Stability against breakup of charges (+2, +2, −1, −1, −2) of masses (∞, 2, 1, 1, 1) in a plane

Five point charges move in a continuous plane, with H = Σ pᵢ²/2mᵢ + Σᵢ<ⱼ qᵢqⱼ/rᵢⱼ and ħ = 1. Particles 1 to 5 have charges +2, +2, −1, −1, −2 and masses ∞, 2, 1, 1, 1. E is the bottom of the spectrum, with identical particles symmetric in space. Labels such as 13 name groups of particles. Is there a bound state, and by how much?

All bounds are rounded outwards (lower ones down, upper ones up), with T rounded up. Percentages come from the printed numbers and, except the first trial function's, are rounded down.

By the HVZ theorem the continuum starts at the lowest breakup into two fragments. A trial energy proves binding only against lower bounds on those. A fragment with no attraction counts as 0, and a pair with attraction −g/r and ν = 1/mᵢ + 1/mⱼ has −2g²/ν. Triples are bounded below by a verified local energy (Barta) or by their pairs, and quadruples by a splitting into triples. Upper bounds come from Gaussians or from their own breakups. Rounded outwards:
13, 14: g = 2, ν = 1, energy −8
15: g = 4, ν = 1, energy −32
23, 24: g = 2, ν = 1.5, energy [−5.334, −5.333]
25: g = 4, ν = 1.5, energy [−21.334, −21.333]
123, 124: [−8.014, −8.000], not shown to be below its pair 13
125: [−33.297, −33.049], at least 3.2% below its pair 15
134: [−11.938, −11.899], at least 48% below its pair 13
135, 145: [−32.068, −32.000], not shown to be below its pair 15
234: [−7.973, −7.938], at least 48% below its pair 23
235, 245: [−21.378, −21.333], not shown to be below its pair 25
1234: [−15.282, −13.362]
1235, 1245: [−44.173, −39.422]
1345: [−32.132, −32.000]
2345: [−21.450, −21.333]

The breakups, up to symmetry, are:
fragments | their charges | energy
234 + 15 | 0, 0 | [−39.973, −39.938]
1235 + 4 | +1, −1 | [−44.173, −39.422]
135 + 24 | −1, +1 | [−37.402, −37.333]
134 + 25 | 0, 0 | [−33.272, −33.232]
125 + 34 | +2, −2 | [−33.297, −33.049]
1345 + 2 | −2, +2 | [−32.132, −32.000]
235 + 14 | −1, +1 | [−29.378, −29.333]
2345 + 1 | −2, +2 | [−21.450, −21.333]
1234 + 5 | +2, −2 | [−15.282, −13.362]
123 + 45 | +3, −3 | [−8.014, −8.000]
345 + 12 | −4, +4 | 0
The threshold is in [−44.173, −39.938]. If the lowest breakup has oppositely charged fragments, their 1/r tail binds them. So it's enough to get below the breakups whose fragments aren't oppositely charged, which lie at or above −39.973 (234 + 15).

A first trial function is exp(−Σ aᵢⱼrᵢⱼ²), with a₁₃ = a₁₄ = 0.042, a₁₅ = 25, a₂₃ = a₂₄ = 1.9, a₂₅ = 0.075 and the rest zero. Its kinetic energy is Σaν ≈ (2 × 0.042 × 1 + 25 × 1 + 2 × 1.9 × 1.5 + 0.075 × 1.5) ≈ 30.9. Each ⟨1/r⟩ is √(2π/Ω), where Ω is the pair's resistance in a network of conductances aᵢⱼ: Ω₁₂ = 6.371, Ω₁₃ = Ω₁₄ = 6.613, Ω₁₅ = 0.03994, Ω₂₃ = Ω₂₄ = 0.5179, Ω₂₅ = 6.373, Ω₃₄ = 1.030, Ω₃₅ = Ω₄₅ = 6.616. The potential energy is 4 × 0.9931 − 4 × 0.9747 − 4 × 12.54 − 4 × 3.483 − 4 × 0.9929 + 2.470 + 4 × 0.9745 ≈ −61.6. The total, about −30.7, is 31% short of −44.173.

Sums of such Gaussians, symmetrized and with every aᵢⱼ locally optimized as a random search adds terms, under a growing cap on their widths, give in ball arithmetic the upper bounds U. Margins are relative, and rounded down.
Gaussians | U | margin below −44.173 | below −39.938 (no proof) | seconds
1 | −31.6 | −28.5% | −20.9% | 0.1
4 | −39.0 | −11.8% | −2.35% | 0.5
12 | −41.5 | −6.06% | 3.91% | 1.3
35 | −42.604 | −3.56% | 6.67% | 2.9
100 | −42.813 | −3.08% | 7.19% | 7.9
300 | −42.854 | −2.99% | 7.30% | 38

U first passes −39.973 with 12 Gaussians, so the system is bound. But U doesn't get below −44.173, so no least binding energy is proved. A separate splitting of H into triples gives E ≥ −53.70, so the binding energy is at most 13.8.

In the last trial state (⟨1/r⟩ is rounded so as to raise the energy, and ⟨r⟩ is uncertified):
pairs | qᵢqⱼ | ⟨1/r⟩ | ⟨r⟩ | ⟨r⟩ of the pair alone
12 | +4 | 4.6091 | 0.302 | –
13, 14 | −2 | 4.9773 | 0.397 | 0.250
15 | −4 | 14.022 | 0.149 | 0.125
23, 24 | −2 | 4.7693 | 0.409 | 0.375
25 | −4 | 6.9312 | 0.285 | 0.188
34 | +1 | 2.9329 | 0.563 | –
35, 45 | +2 | 3.9311 | 0.430 | –
Its potential energy is thus V ≤ −85.705, and its kinetic energy is found to be T ≤ 11.085/m₂ + 4.1951/m₃ + 4.1951/m₄ + 28.923/m₅. For other masses the same state, best dilated, gives E ≤ −V²/(4T). That proves binding if it's below each breakup whose fragments don't have opposite charges, since a 1/r tail binds any that do. For a fragment of three or more, lighter particles keep the lower bound, and ones f times as heavy at worst multiply it by f. For example:
change | T | E ≤ | those breakups ≥ | verdict
m₂ × 0.8 | 44.242 | −41.50 | −39.98 (15 + 234) | bound
m₂ × 1.25 | 41.748 | −43.98 | −41.97 (15 + 234) | bound
m₃ × 0.8 | 43.905 | −41.82 | −39.98 (15 + 234) | bound
m₃ × 1.25 | 42.017 | −43.70 | −41.97 (15 + 234) | bound
m₅ × 0.8 | 50.087 | −36.66 | −33.58 (15 + 234) | bound
m₅ × 1.25 | 37.072 | −49.53 | −47.98 (15 + 234) | bound
m₃ and m₄ × 0.8 | 44.954 | −40.84 | −39.98 (15 + 234) | bound
m₃ and m₄ × 1.25 | 41.178 | −44.59 | −41.97 (15 + 234) | bound